Testing a trial state with one node for a quartic single well

(a) A particle on the line has H = −d²/dx² + V with V = 4x⁴ − x³/4 + x/2 (ħ²/2m = 1). E₀ < E₁ < … are its levels. The state ψ = (1/6 + x)φ with φ = e^(−x²) has as many nodes as the eigenfunction of E₁, and mean energy C. Prove or refute the claim E₁ ≤ C.
(b) As in (a), with V = 4x⁴ − x³/4 + 4x, ψ = (2/5 + x)φ and φ = e^(−3(x + 1/2)²/2).

Bounds are rounded outwards (lower ones down, upper ones up), and C is rounded towards E₁. Gaps and percentages come from the rounded numbers as printed.

(a) The variational principle covers the trial state only if it is orthogonal to the exact lowest state. Here ψ′/φ = −2x² − x/3 + 1. Averaging over the normalized φ², x is Gaussian with mean 0 and variance 1/4, so ⟨x⟩ = 0, ⟨x²⟩ = 1/4, ⟨x³⟩ = 0, ⟨x⁴⟩ = 3/16, ⟨x⁵⟩ = 0 and ⟨x⁶⟩ = 15/64. Then
  norm = ⟨x² + x/3 + 1/36⟩ = 1/4 + 1/36 = 5/18
  kinetic = ⟨4x⁴ + 4x³/3 − 35x²/9 − 2x/3 + 1⟩ = 3/4 − 35/36 + 1 = 7/9
  potential = ⟨4x⁶ + 13x⁵/12 + x⁴/36 + 71x³/144 + x²/6 + x/72⟩ = 15/16 + 1/192 + 1/24 = 63/64
so C = (7/9 + 63/64)/(5/18) = 203/32 > 6.34.

The harmonic potential V₀ = 25x²/4 + 5x/16 has levels eₙ = (5/2)(2n + 1) − 1/256. Since
  V − V₀ + 123/50 = 4x⁴ − x³/4 − 25x²/4 + 3x/16 + 123/50 = (x − 9/10)²[4(x + 139/160)² + 1/44800] + (3/2800)(x − 37/10)² ≥ 0
min–max gives E₁ ≥ 1919/256 − 123/50 = 32231/6400.

A second Ritz value is always an upper bound. Take φ = e^(−5x²/4) and the orthogonal χ = xφ. Matrix elements are taken as (g, Hh) = ∫(g′h′ + Vgh). Averaging over the normalized φ², x is Gaussian with mean 0 and variance 1/5, so ⟨x⟩ = 0, ⟨x²⟩ = 1/5, ⟨x³⟩ = 0, ⟨x⁴⟩ = 3/25, ⟨x⁵⟩ = 0 and ⟨x⁶⟩ = 3/25. Then
  (φ, Hφ) = ⟨4x⁴ − x³/4 + 25x²/4 + x/2⟩ = 12/25 + 5/4 = 173/100
  (φ, Hχ) = ⟨4x⁵ − x⁴/4 + 25x³/4 + x²/2 − 5x/2⟩ = −3/100 + 1/10 = 7/100
  (χ, Hχ) = ⟨4x⁶ − x⁵/4 + 25x⁴/4 + x³/2 − 5x² + 1⟩ = 12/25 + 3/4 − 1 + 1 = 123/100
  ‖χ‖² = ⟨x²⟩ = 1/5
The Ritz values solve (E − 173/100)(E − 123/20) = 49/2000, so E₀ ≤ 197/50 − √((221/100)² + 49/2000) < 1.73 and E₁ ≤ 197/50 + √((221/100)² + 49/2000) < 6.16. That is less than C, so the claim is true here.

So 5.03 ≤ E₁ ≤ 6.16, a gap of 26% of the spacing E₁ − E₀ (4.36). Numerically (uncertified) E₁ ≈ 6.035. On the same scale the lower bound misses it by 23%, and the upper by 2.9%.

(b) Here ψ′/φ = −3x² − 27x/10 + 2/5. Averaging over the normalized φ², x is Gaussian with mean −1/2 and variance 1/6, so ⟨x⟩ = −1/2, ⟨x²⟩ = 5/12, ⟨x³⟩ = −3/8, ⟨x⁴⟩ = 19/48, ⟨x⁵⟩ = −43/96 and ⟨x⁶⟩ = 319/576. Then
  norm = ⟨x² + 4x/5 + 4/25⟩ = 5/12 − 2/5 + 4/25 = 53/300
  kinetic = ⟨9x⁴ + 81x³/5 + 489x²/100 − 54x/25 + 4/25⟩ = 57/16 − 243/40 + 163/80 + 27/25 + 4/25 = 153/200
  potential = ⟨4x⁶ + 59x⁵/20 + 11x⁴/25 + 99x³/25 + 16x²/5 + 16x/25⟩ = 319/144 − 2537/1920 + 209/1200 − 297/200 + 4/3 − 8/25 = 17177/28800
so C = (153/200 + 17177/28800)/(53/300) = 39209/5088 > 7.70.

Let ξ = P exp(−∫W dx) have one node. States that vanish at ξ's node form a subspace of codimension one, on which Barta's argument works on each side, so E₁ ≥ inf U with U = Hξ/ξ = V + W′ − W² + (2WP′ − P″)/P. W is chosen to cancel the pole, and primes mean d/dx. Take P = x + 1/3 and W = −x²/2 + 2x + 13/18. Then
  2WP′ − P″ = −x² + 4x + 13/9 = (13/3 − x)(x + 1/3)
  V + W′ − W² = 15x⁴/4 + 7x³/4 − 59x²/18 + x/9 + 479/324
  U = 15x⁴/4 + 7x³/4 − 59x²/18 − 8x/9 + 1883/324
  U − 29/6 = (15/4)(x² + 7x/30 − 1/2)² + (1/848)(x − 53/9)² + 1273x²/4770 ≥ 0
so E₁ ≥ 29/6 > 4.83.

Take φ = e^(−3(x + 1/4)²/2) and the orthogonal χ = (x + 1/4)φ. Averaging over the normalized φ², x is Gaussian with mean −1/4 and variance 1/6, so ⟨x⟩ = −1/4, ⟨x²⟩ = 11/48, ⟨x³⟩ = −9/64, ⟨x⁴⟩ = 115/768, ⟨x⁵⟩ = −403/3072 and ⟨x⁶⟩ = 5809/36864. Then
  (φ, Hφ) = ⟨4x⁴ − x³/4 + 9x² + 17x/2 + 9/16⟩ = 115/192 + 9/256 + 33/16 − 17/8 + 9/16 = 871/768
  (φ, Hχ) = ⟨4x⁵ + 3x⁴/4 + 143x³/16 + 43x²/4 − 5x/16 − 39/64⟩ = −403/768 + 115/1024 − 1287/1024 + 473/192 + 5/64 − 39/64 = 101/384
  (χ, Hχ) = ⟨4x⁶ + 7x⁵/4 + 73x⁴/8 + 831x³/64 − 5x²/8 − 35x/16 + 169/256⟩ = 5809/9216 − 2821/12288 + 8395/6144 − 7479/4096 − 55/384 + 35/64 + 169/256 = 4631/4608
  ‖χ‖² = ⟨x² + x/2 + 1/16⟩ = 11/48 − 1/8 + 1/16 = 1/6
The Ritz values solve (E − 871/768)(E − 4631/768) = 10201/24576, so E₀ ≤ 917/256 − √((235/96)² + 10201/24576) < 1.06 and E₁ ≤ 917/256 + √((235/96)² + 10201/24576) < 6.12. That is less than C, so the claim is true here.

So 4.83 ≤ E₁ ≤ 6.12, a gap of 26% of the spacing E₁ − E₀ (4.99). Numerically (uncertified) E₁ ≈ 5.947. On the same scale the lower bound misses it by 22%, and the upper by 3.5%.